Five s and d bosons between the U(5), O(6) and SU(3) limits: the lowest L = 2 level

In the interacting boson model of a nucleus, five bosons occupy one s and five d states. With n_d the number of d bosons, d̃_m = (−1)^m d_(−m) and T_k = [d† × d̃] coupled to rank k,
H = 25 n_d − Q·Q + n_d², Q = d†s + s†d̃ − 0.8 (√7/2) T₂,
in units of the quadrupole strength. Bound E, the lowest energy with angular momentum L = 2.

After allowing for any numerical error, bounds are rounded outwards (lower ones down, upper ones up), and gaps come from the printed numbers. In the pair matrices, diagonal elements are rounded down, and the others away from zero.

Q = 0.2 Q′ + 0.8 Q″ mixes generators of O(6) and SU(3), so Q·Q = 0.2 Q′·Q′ + 0.8 Q″·Q″ − 0.28 T₂·T₂. In the labels σ of O(6) and τ of O(5), Q′·Q′ = σ(σ + 4) − τ(τ + 3), while Q″·Q″ = C/2 − 3L(L + 1)/8 with the SU(3) Casimir C = λ² + μ² + λμ + 3λ + 3μ, and T₂·T₂ = [4n_d(n_d + 5) − 4τ(τ + 3) + L(L + 1)]/14. So at L = 2, H = f − 0.2 σ(σ + 4) − 0.4 C, with f = 25.4 n_d + 1.08 n_d² + 0.12 τ(τ + 3) + 1.92, and E is at least the sum of the parts' minima. This L allows τ = 1, 2, 4, 5 with n_d = τ, τ + 2, …, and f is least at n_d = 1, τ = 1. With σ ≤ 5 and C ≤ 10·13 (at λ = 10, μ = 0), E ≥ 28.88 − 9 − 52 ≥ −32.12. The first two parts both conserve τ, and together are tridiagonal in n_d, since σ(σ + 4) = 5·9 − P†P with P = d̃·d̃ − s². At τ = 1 the diagonal is (22.28, 82.52, 154.6) and the off-diagonal −0.2·(√168, √72), with no eigenvalue below 22.16. Next, τ = 2 has none below 50.37, τ = 4 none below 115.16 and τ = 5 none below 151.72. So E ≥ 22.16 − 52 ≥ −29.84.

H is also a sum over 10 pairs, once one-body terms are shared among 4 partners. On the pair states (s², d²) of spin 0, (sd, d²) of spin 2 and d² of spin 4, the pair Hamiltonian, rounded so that its lowest eigenvalues can only fall, is [−2.5, −4.4722; −4.4722, 11.7], [2.72, 2.9934; 2.9934, 14.42] and 13.3, with lowest eigenvalues ≥ −3.7912, 1.9986 and 13.3. So E ≥ 10·(−3.7912) ≥ −37.92. Fixing ⟨L·L⟩ = 6 gives −23.04.

Squares of one-body operators can't be negative, so they can be subtracted from H first, as can any multiple of L·L − 6, which vanishes in this sector. The best choice, rounded, is O₁†·O₁ + 1.365 (L·L − 6), with O₁ = −0.27 d†s + 1.56 s†d̃ + 0.06 (√7/2) T₂. The pair matrices become [−1.8633, −2.5885; −2.5885, 23.5714], [−1.7161, 2.8486; 2.8486, 18.1167] and −2.1196, with lowest eigenvalues ≥ −2.1241, −2.1172 and −2.1196. So E ≥ 10·(−2.1241) ≥ −21.25. Unrounded, the bound is −21.24. Reoptimized, it falls to −23.04 without the squares of rank 2, while any other one kind can be left out to these digits.

The lowest L = 2 states of the three symmetry limits, and diagonalization (25 states), give upper bounds. The relaxations' moments are uncertified.
source | bound on E | ⟨n_d⟩ | ⟨n_d²⟩ | ⟨Q·Q⟩
U(5) vibrator | ≤ −4.11 | 1.00 | 1.00 | 30.12
O(6) γ-soft rotor | ≤ 10.14 | 2.00 | 5.20 | 45.06
SU(3) rotor | ≤ 32.10 | 3.07 | 10.69 | 55.45
diagonalization | ≤ −8.80 | 1.17 | 1.64 | 39.75
with squares (30 ms) | ≥ −21.24 | 0.41 | 1.77 | 33.31
pairs and L·L (20 ms) | ≥ −23.04 | 0.48 | 2.38 | 37.34
So −21.24 ≤ E ≤ −8.80, with the lower bound from the unrounded squares, which aren't printed. Relative to the quadrupole energy 39.75, the gaps are 59% for the separate Casimirs, 53% for the tridiagonal bound, 36% for pairs with ⟨L·L⟩ fixed and 31% with squares. Those last two fix only the mean of L·L, and mixing 3/55 of the true L = 10 level into the L = 0 one meets that at the energy (3/55)·133.00 + (52/55)·(−29.32) ≈ −20.47, which no positivity condition could exclude.

Two lower bounds and the upper bound, for even L up to 8:
L | tridiagonal | with squares | E ≤
0 | −57.15 | −29.41 | −29.32
2 | −29.84 | −21.24 | −8.80
4 | 2.85 | −1.83 | 17.64
6 | 40.89 | 30.97 | 50.15
8 | 84.28 | 75.98 | 88.63
E(2) − E(0) lies between 8.08 and 20.61, and the ratio [E(4) − E(0)]/[E(2) − E(0)] between 1.56 and 5.82.